Two qubits, and one mode with transverse coupling

With Pauli matrices X, Y, Z and an untruncated oscillator a, in units of a's quantum,
H = 0.5(Z₁ + Z₂) + a†a + (0.6X₁ + 0.3X₂)(a + a†).
Bound the ground energy E from below, by sums of squares and by constraints on the ground state's moments.

Bounds are rounded outwards (lower ones down, upper ones up). Gaps and percentages come from the printed numbers, unless stated otherwise.

H is real and commutes with Z₁Z₂(−1)^(a†a). A Ritz state with up to 10 quanta gives E ≤ −1.30487577, which is S ≈ 0.305 below the uncoupled level at −1.000. Dropping the square A†A with A = 0.6X₁ + 0.3X₂ + a leaves −0.45 + 0.5(Z₁ + Z₂) − 0.36X₁X₂, so E ≥ −1.5129, a gap of 0.68 S.

Any other squares A†A may be dropped too, if what remains acts on the qubits alone. Letting A combine a, a† and qubit operators of the same symmetry gives −1.3276, closing 89% of that gap. Further terms in A, the best pair first, with the runners-up in brackets:
X₁X₂a and X₁X₂a†: −1.30526, 99.8% closed (in their place, the pair with Z₁a would reach about −1.30973 and that with Z₁Z₂a −1.31141).

Pruned and rounded, such a certificate is H = R + Σ Qᵢⱼvᵢ†vⱼ, with Q positive semidefinite and given by its lower triangle:
v = (X₁, X₂, iY₂, X₁Z₂, iY₁Z₂, iZ₁Y₂, a, a†, X₁X₂a, X₁X₂a†),
Q = [0.28; 0.132, 0.28; −0.037, −0.12, 0.151; 0.12, 0.037, 0.088, 0.151; 0.006, −0.002, −0.122, −0.12, 0.162; −0.002, 0.006, 0.12, 0.122, −0.159, 0.162; 0.328, 0.118, −0.085, 0.082, 0.085, −0.084, 0.439; −0.028, 0.032, −0.085, −0.082, 0.085, −0.084, 0, 0.061; 0.118, 0.328, −0.082, 0.085, −0.084, 0.085, 0.057, 0, 0.439; 0.032, −0.028, 0.082, 0.085, −0.084, 0.085, 0, −0.057, 0, 0.061].
Expanding reproduces H's terms with oscillators, here up to adjoints:
X₁a: 0.328 − 0.028 + 0.328 − 0.028 = 0.6
X₂a: 0.118 + 0.032 + 0.118 + 0.032 = 0.3
a†a: 0.439 + 0.061 + 0.439 + 0.061 = 1
iY₂a: 0.085 − 0.085 + 0.085 − 0.085 = 0
X₁Z₂a: 0.082 − 0.082 + 0.082 − 0.082 = 0
iY₁Z₂a: −0.085 + 0.085 − 0.085 + 0.085 = 0
iZ₁Y₂a: 0.084 − 0.084 + 0.084 − 0.084 = 0
X₁X₂a†a: 2·0.057 − 2·0.057 = 0
What remains is R = −1.308 + 0.02(Z₁ + Z₂) − 0.008(X₁X₂ − Y₁Y₂) + 0.024Z₁Z₂, whose lowest eigenvalue gives E ≥ −1.332. This short version closes 87% of the first gap.

Allowing every A that is linear in the oscillator is the same as minimizing ⟨H⟩ over moments of degree 2 with all ⟨A†A⟩ ≥ 0, and gives −1.3048782. An eigenstate also has ⟨[H, O]⟩ = 0, which that optimum violates. For example, with shares from unrounded bounds:
[H, X₁X₂a²] = −0.6X₁a − 1.2X₂a − 2X₁X₂a² + i(X₁Y₂a² + Y₁X₂a²) has the mean −4.8e-4. Imposed alone, it closes 1.2% of what is left.
A ground state has ⟨O†[H, O]⟩ ≥ 0 as well, since O cannot lower its energy. One case limits the fourth moment:
O = a²: ⟨1.2X₁a†²a + 0.6X₂a†²a + 2a†²a²⟩ ≤ 0.

In the table O runs over the products whose commutator fits the degree, and ⟨Oᵢ†[H, Oⱼ]⟩ is a positive matrix.
constraints | moments | lower bound | gap/S | time
degree 2: squares | 27 | −1.3048782 | 8.0e-6 | 20 ms
and [H, O] | 27 | −1.3048770 | 4.0e-6 | 20 ms
and O†[H, O] | 27 | −1.3048770 | 4.0e-6 | 50 ms
degree 4: squares alone | 65 | −1.3048782 | 8.0e-6 | 30 ms
and O†[H, O] for O = a² | 65 | −1.30487660 | 2.7e-6 | 30 ms
and [H, O] | 65 | −1.30487617 | 1.3e-6 | 40 ms
and O†[H, O] | 65 | −1.30487579* | 6.6e-8 | 80 ms
*Proved, but the solver was too inaccurate to tell whether these constraints give more.
Squares of degree 4 alone gain nothing, as their quartic terms cannot cancel. The solver's residuals are bounded with the ground state's ‖aᵏψ‖ ≤ 0.9ᵏ, which follows from taking those powers for O. Maximizing ⟨H⟩ under the last row's constraints gives E ≤ −1.3048757 with no trial state.

With ⟨H⟩ held below the Ritz bound, the sixth row encloses these moments of the equal mixture of ground states:
moment | first row's optimum (uncertified) | proved
⟨Z₁⟩ | −0.721 | [−0.7210, −0.7209]
⟨Z₂⟩ | −0.859 | [−0.8593, −0.8592]
⟨X₁a⟩ | −0.494 | [−0.4942, −0.4941]
⟨X₂a⟩ | −0.377 | [−0.3775, −0.3774]
⟨a²⟩ | 0.410 | [0.4096, 0.4098]
⟨a†a⟩ | 0.305 | [0.3046, 0.3047]